A spin glass with local fields on the simple cubic lattice, repeating every 27 sites

The infinite simple cubic lattice consists of the integer points (x, y, z), with metric R² = x² + y² + z². Spins σ = ±1 have H = −Σ J σσ′ − Σ η σ, with bonds on the pairs at R² = 1. The couplings have periods (3,0,0), (0,3,0) and (0,0,3). A cell's sites are a (0,0,0), b (1,0,0), c (2,0,0), d (0,1,0), e (1,1,0), f (2,1,0), g (0,2,0), h (1,2,0), i (2,2,0), j (0,0,1), k (1,0,1), l (2,0,1), m (0,1,1), n (1,1,1), o (2,1,1), p (0,2,1), q (1,2,1), r (2,2,1), s (0,0,2), t (1,0,2), u (2,0,2), v (0,1,2), w (1,1,2), x (2,1,2), y (0,2,2), z (1,2,2), A (2,2,2). Two letters name a bond, which may cross into the next cell. Unless listed, J = 1 and η = 0.

Sample 1: J = −1 on bk, jk, js, mp, vy, yA; η = −1 on t; η = 1 on a, f, v; η = −2 on j, n; η = 2 on d, h, m, A.
Sample 2: J = −1 on cf, fx, iA, nw, py, uA; η = −1 on d, i, j, w; η = 1 on f, z; η = −2 on m, u, y; η = 2 on l, x.
Sample 3: J = −1 on be, bh, ci, de, fo, mp, tz; η = −1 on b, c, e, u; η = 1 on l, m; η = −2 on k, n, y; η = 2 on v.
Sample 4: J = −1 on cu, eh, js, kt, sy, uA; η = −1 on l, o, q; η = 1 on j; η = −2 on n; η = 2 on d.

Bound each sample's ground-state energy per cell, E₀, over all configurations of the infinite lattice.

Per cell, E = −S + 2W, where S is the sum of the strengths |J| and |η|, and W is that sum over the broken (positive) terms. A loop with a negative product of J, or a path [a…b] with a negative product of J and its two end fields, must break one of these terms. If such loops and paths are weighted so that those through each term add to at most its strength, their total weight is at most W. Those tried here repeat no letter, paths have at most 6 terms, and loops must close in the infinite lattice.

Sample 1 has S = 97. Its shortest candidates have 3 terms ([aj], [jm], [mn]), and the best weights give W ≥ 3. Breaking aj, jm, mn in every cell would pay for these, but gives benk no break. Allowing up to 4 terms (42 candidates) gives 11.
The certificate puts weight 1 on [aj], [jm], [mn], bclk, giAy, jkqp, jlus, morp, vwzy, [fon], [tuA]. So E₀ ≥ −97 + 2·11 = −75.
Setting σ = +1 on the whole cell breaks bk, jk, js, mp, vy, yA, j, n, t (a single letter is a field), so W = 11 and E₀ = −75. The shortest loops and paths proved 27% of W.

Sample 2 has S = 97. Its shortest candidates have 3 terms ([df], [fi], [fx], [jl], [lu], [ux], [wx], [wz], [yz]), and the best weights give W ≥ 6. Breaking jl, lu, ux, wx, f, z in every cell would pay for these, but gives acfd no break. Allowing up to 4 terms (53 candidates) gives 12.
The certificate puts weight 1 on [fi], [jl], [lu], [ux], [wx], [yz], bcfe, dfxv, giAy, jpys, nqzw, tuAz. So E₀ ≥ −97 + 2·12 = −73.
Setting σ = −1 on the whole cell breaks cf, fx, iA, nw, py, uA, f, l, x, z, so W = 12 and E₀ = −73. The shortest loops and paths proved 50% of W.

Sample 3 has S = 95. Its shortest candidates have 3 terms ([be], [cl], [kl], [lu], [mn], [vy]), and the best weights give W ≥ 4. Breaking be, mn, vy, l in every cell would pay for these, but gives abhg no break. Allowing up to 4 terms (50 candidates) gives 11.
The certificate puts weight 1 on [be], [kl], [mn], [vy], acig, bhqk, dgpm, dewv, firo, tuAz, [uxv]. So E₀ ≥ −95 + 2·11 = −73.
Setting σ = −1 on the whole cell breaks be, bh, ci, de, fo, mp, tz, l, m, v, so W = 11 and E₀ = −73. The shortest loops and paths proved 36% of W.

Sample 4 has S = 89. Its shortest candidate has 3 terms ([jl]), and the best weights give W ≥ 1. Breaking jl in every cell would pay for it, but gives agys no break. Allowing up to 4 terms (28 candidates) gives 9.
The certificate puts weight 1 on [jl], cfxu, ehzw, jmvs, knwt, lrAu, stzy, [den], [dfo]. So E₀ ≥ −89 + 2·9 = −71.
Setting σ = −1 on the whole cell breaks cu, eh, js, kt, sy, uA, d, j, so W = 9 and E₀ = −71. The shortest loops and paths proved 11% of W.

All this took 2 s.